Do 5pσ and 6gσ cross in FO¹⁶⁺?

An electron in ℝ³ has H = −½Δ − 9/r_A − 8/r_B in atomic units, with A and B fixed R apart. In ξ = (r_A+r_B)/R and η = (r_B−r_A)/R, the level 5pσ has axial angular momentum m = 0, 3 nodes in ξ and one node in η, and 6gσ has m = 0, one node in ξ and 4 nodes in η (the names are those of the united atom). Are their energies E(R) ever equal?

Bounds are rounded outwards (lower ones down, upper ones up). The column "apart by at least" and the percentage come from the printed bounds.

5pσ starts from charge 17's 5p as −289/50 − 22.20R². 4sσ and 5pσ never cross, so at large R they end at −81/32 (n = 4 on A) and −2 (n = 4 on B), 5pσ with parabolic numbers n₁ = 3, n₂ = 0. There it is about −2 − 9/R + 81/(4R²).
6gσ starts from charge 17's 6g as −289/72 − 0.2780R². 2sσ, 3pσ, 4dσ, 5fσ and 6gσ never cross, so at large R they end at −81/8 (n = 2 on A), −8 (n = 2 on B), −9/2 (n = 3 on A), −32/9 (n = 3 on B) and −81/32 (n = 4 on A), 6gσ with parabolic numbers n₁ = 1, n₂ = 2. There it is about −81/32 − 8/R − 16/(3R²).
These series put 5pσ lower at small R and 6gσ lower at large R.

With E = −2p²/R², 2r_Ar_B(H−E) is the sum of X = −∂(ξ²−1)∂ + p²(ξ²−1) − 17Rξ on ξ > 1 and Y = −∂(1−η²)∂ + p²(1−η²) − Rη on |η| < 1. 5pσ pairs X's fourth eigenvalue α with Y's second β, and 6gσ the second with the fifth. As α + β grows with p and vanishes at the level, a level is above a trial energy exactly when its α + β > 0 there. On Laguerre and Legendre series, X and Y are diagonal plus a sum of squares. Dropping the squares beyond a cut gives exact floors under α and β, and zeroing the coefficients beyond it gives ceilings.
At R = 1 and p = 1.55, 5pσ has α ≤ −5.2 and β ≤ 3.2, so α + β ≤ −2; 6gσ has α ≥ −20 and β ≥ 21, so α + β ≥ 1. So 5pσ < −2(1.55/1)² < 6gσ.
At R = 1.5 and p = 2.35, 5pσ has α ≥ −3.2 and β ≥ 4.6, so α + β ≥ 1.4; 6gσ has α ≤ −23.3 and β ≤ 22.8, so α + β ≤ −0.5. So 6gσ < −2(2.35/1.5)² < 5pσ.
Hence they cross between 1 and 1.5. At 1.5, cuts at N Laguerre and L Legendre terms give:
N | L | 6gσ | 5pσ | apart by at least | time
5 | 6 | [−5.56, −5.04] | [−4.70, −4.69] | 0.34 | 10 ms
5 | 8 | [−5.072, −5.069] | [−4.698, −4.691] | 0.371 | 10 ms

Bisecting [1, 1.5], with cuts that enclose each level to 1/30 of their difference before rounding:
R | 5pσ | 6gσ | lower | N, L (each the larger of the two levels')
1.2 | [−5.00, −4.98] | [−4.64, −4.62] | 5pσ | 5, 7
1.4 | [−4.80, −4.78] | [−4.94, −4.93] | 6gσ | 6, 7
1.3 | [−4.90, −4.88] | [−4.79, −4.77] | 5pσ | 6, 7
1.35 | [−4.838, −4.837] | [−4.857, −4.856] | 6gσ | 6, 9
1.32 | [−4.868, −4.867] | [−4.812, −4.810] | 5pσ | 6, 8
1.34 | [−4.8478, −4.8476] | [−4.8413, −4.8410] | 5pσ | 6, 9
1.345 | [−4.8428, −4.8427] | [−4.8489, −4.8487] | 6gσ | 6, 9
1.342 | [−4.8458, −4.8457] | [−4.8443, −4.8442] | 5pσ | 7, 9
A crossing lies in [1.342, 1.345], a range of 0.22%. The product RE falls as R grows, by the virial theorem, so the energy there is between 1.345×(−4.8428)/1.342 ≥ −4.854 and 1.342×(−4.8457)/1.345 ≤ −4.834, using long cuts for 5pσ's floor at 1.345 and its ceiling at 1.342.

There, uncertified, 5pσ has kinetic energy 3.52, ⟨ξ⟩ = 2.40 and ⟨η⟩ = −0.53 in its eigenfunctions of X and Y, and 6gσ has 6.89, 1.88 and −0.02, so the slopes differ by 3.37/1.34 ≈ 2.5. Both have m = 0, yet the non-crossing rule fails, because α is a further conserved quantity: about −4.11 for 5pσ and −22.2 for 6gσ.

Since RE falls, on a stretch [x, y] the difference 5pσ − 6gσ is at least (y × 5pσ's floor at y − x × 6gσ's ceiling at x)/y:
on [2.13, 3], (2.13×5.4 − 3×3.8)/3 ≥ 0.0340;
on [1.77, 2.13], (1.77×5.3 − 2.13×4.3)/2.13 ≥ 0.104;
on [1.59, 1.77], (1.59×5.17 − 1.77×4.48)/1.77 ≥ 0.164;
on [1.5, 1.59], (1.5×5.06 − 1.59×4.62)/1.59 ≥ 0.153.
That excludes a crossing from 1.5 to 3.